Bottom of the lowest band, from local energies, in a one-dimensional lattice with a centre of inversion

A particle in the infinite continuum has H = −∇² + V, where

V = −1.5 C₁ − 0.6 C₂ + 0.8 C₃ − 0.4 C₄
C₁ = cos 2x
C₂ = cos 3x
C₃ = cos 4x
C₄ = cos 5x

Here x is the position times the lattice's wave number b, and energies are in units of ħ²b²/2m. Bound the least energy E₀, which is measured from V's mean.

Bounds are rounded outwards (lower ones down, upper ones up). Percentages come from the printed numbers.

Term by term V ≥ −(1.5×1 + 0.6×1 + 0.8×1 + 0.4×1) = −3.3, and subdividing the cell proves V ≥ v = −1.71. To improve on E₀ ≥ −1.71, write H = (∇ + ∇S)†·(∇ + ∇S) + ε, with S real and periodic. Here ε = V + ∇²S − |∇S|² is the local energy of exp(−S). The first term is nonnegative and annihilates exp(−S), so min ε ≤ E₀ ≤ max ε (Barta).

Build S from C₁, C₂, C₃ and C₄. Each symmetrized wave C below has −∇²C = tC, so its coefficient in ∇Cᵢ·∇Cⱼ is that in CᵢCⱼ times (tᵢ + tⱼ − t)/2.

wave | t | size at most
C₁ | 4 | 1
C₂ | 9 | 1
C₃ | 16 | 1
C₄ | 25 | 1
C₅ = cos x | 1 | 1
C₆ = cos 6x | 36 | 1
C₇ = cos 7x | 49 | 1
C₈ = cos 8x | 64 | 1
C₉ = cos 9x | 81 | 1
C₁₀ = cos 10x | 100 | 1

C₁² = 1/2 + (1/2) C₃, so |∇C₁|² = 2 − 2 C₃
C₁C₂ = (1/2) C₅ + (1/2) C₄, so ∇C₁·∇C₂ = 3 C₅ − 3 C₄
C₁C₃ = (1/2) C₁ + (1/2) C₆, so ∇C₁·∇C₃ = 4 C₁ − 4 C₆
C₁C₄ = (1/2) C₂ + (1/2) C₇, so ∇C₁·∇C₄ = 5 C₂ − 5 C₇
C₂² = 1/2 + (1/2) C₆, so |∇C₂|² = 9/2 − (9/2) C₆
C₂C₃ = (1/2) C₅ + (1/2) C₇, so ∇C₂·∇C₃ = 6 C₅ − 6 C₇
C₂C₄ = (1/2) C₁ + (1/2) C₈, so ∇C₂·∇C₄ = (15/2) C₁ − (15/2) C₈
C₃² = 1/2 + (1/2) C₈, so |∇C₃|² = 8 − 8 C₈
C₃C₄ = (1/2) C₅ + (1/2) C₉, so ∇C₃·∇C₄ = 10 C₅ − 10 C₉
C₄² = 1/2 + (1/2) C₁₀, so |∇C₄|² = 25/2 − (25/2) C₁₀

For S = s₁C₁ + s₂C₂ + s₃C₃ + s₄C₄, ε has mean −2 s₁² − 4.5 s₂² − 8 s₃² − 12.5 s₄², and its terms include C₁ times −1.5 − 4 s₁ − 8 s₁s₃ − 15 s₂s₄, C₂ times −0.6 − 9 s₂ − 10 s₁s₄, C₃ times 0.8 − 16 s₃ + 2 s₁² and C₄ times −0.4 − 25 s₄ + 6 s₁s₂.

The coefficients −0.375, −1/15, 0.05 and −0.016 would make ∇²S cancel V. Tuned for a term-by-term estimate, S = −0.33 C₁ − 0.07 C₂ + 0.063 C₃ − 0.01 C₄ gives
ε = −0.272852 − 0.02418 C₁ − 0.003 C₂ + 0.0098 C₃ − 0.0114 C₄ − 0.07308 C₅ − 0.14427 C₆ − 0.01992 C₇ + 0.042252 C₈ − 0.0126 C₉ + 0.00125 C₁₀.
The waves add up to at most 0.3418 in size, so E₀ ≥ −0.615.

Tuned for the true minimum, S = −0.31 C₁ − 0.07 C₂ + 0.057 C₃ − 0.014 C₄ gives
ε = −0.242692 − 0.13334 C₁ − 0.0134 C₂ + 0.0802 C₃ + 0.0802 C₄ − 0.06636 C₅ − 0.11931 C₆ − 0.00448 C₇ + 0.040692 C₈ − 0.01596 C₉ + 0.00245 C₁₀.
At x = 0, ε ≈ −0.392, and subdivision proves −0.394 ≤ ε ≤ 0.14 everywhere.

Since min ε is concave in S, it can be maximized numerically, and then proved by subdivision. The listed waves join S in order of their terms' sizes in the last ε above. The shortfall is measured from the upper end of −0.28886 ≤ E₀ ≤ −0.28885, which Ritz's method and a Schur complement give in 55 fully symmetric functions (the ground state is positive, so it has that symmetry).

waves in S | rounded coefficients of C₁, C₂, C₃, C₄ | E₀ ≥ | relative shortfall | time
C₁, C₂, C₃ and C₄ | −0.31, −0.071, 0.058, −0.015 | −0.390 | 35% | 10 ms
+ C₅, C₆ | −0.32, −0.059, 0.060, −0.012 | −0.330 | 14% | 15 ms
+ C₇, C₈, C₉, C₁₀ | −0.34, −0.055, 0.064, −0.013 | −0.2914 | 0.88% | 39 ms

Add one wave to C₁, C₂, C₃ and C₄ and optimize again. C₅ with a rounded coefficient of −0.12 gives E₀ ≥ −0.361 (removing 29% of the shortfall), C₆ with −0.0025 gives −0.366 (24%), C₇ with −0.00053 gives −0.381 (8.9%) and C₈ with −0.00016 gives −0.386 (4.0%). C₉ and C₁₀ each remove little or nothing.

Second-order perturbation theory gives −1.5²×(1/2)/4 − 0.6²×(1/2)/9 − 0.8²×(1/2)/16 − 0.4²×(1/2)/25 ≈ −0.3245, which is provably too low, by about 12% of |E₀|.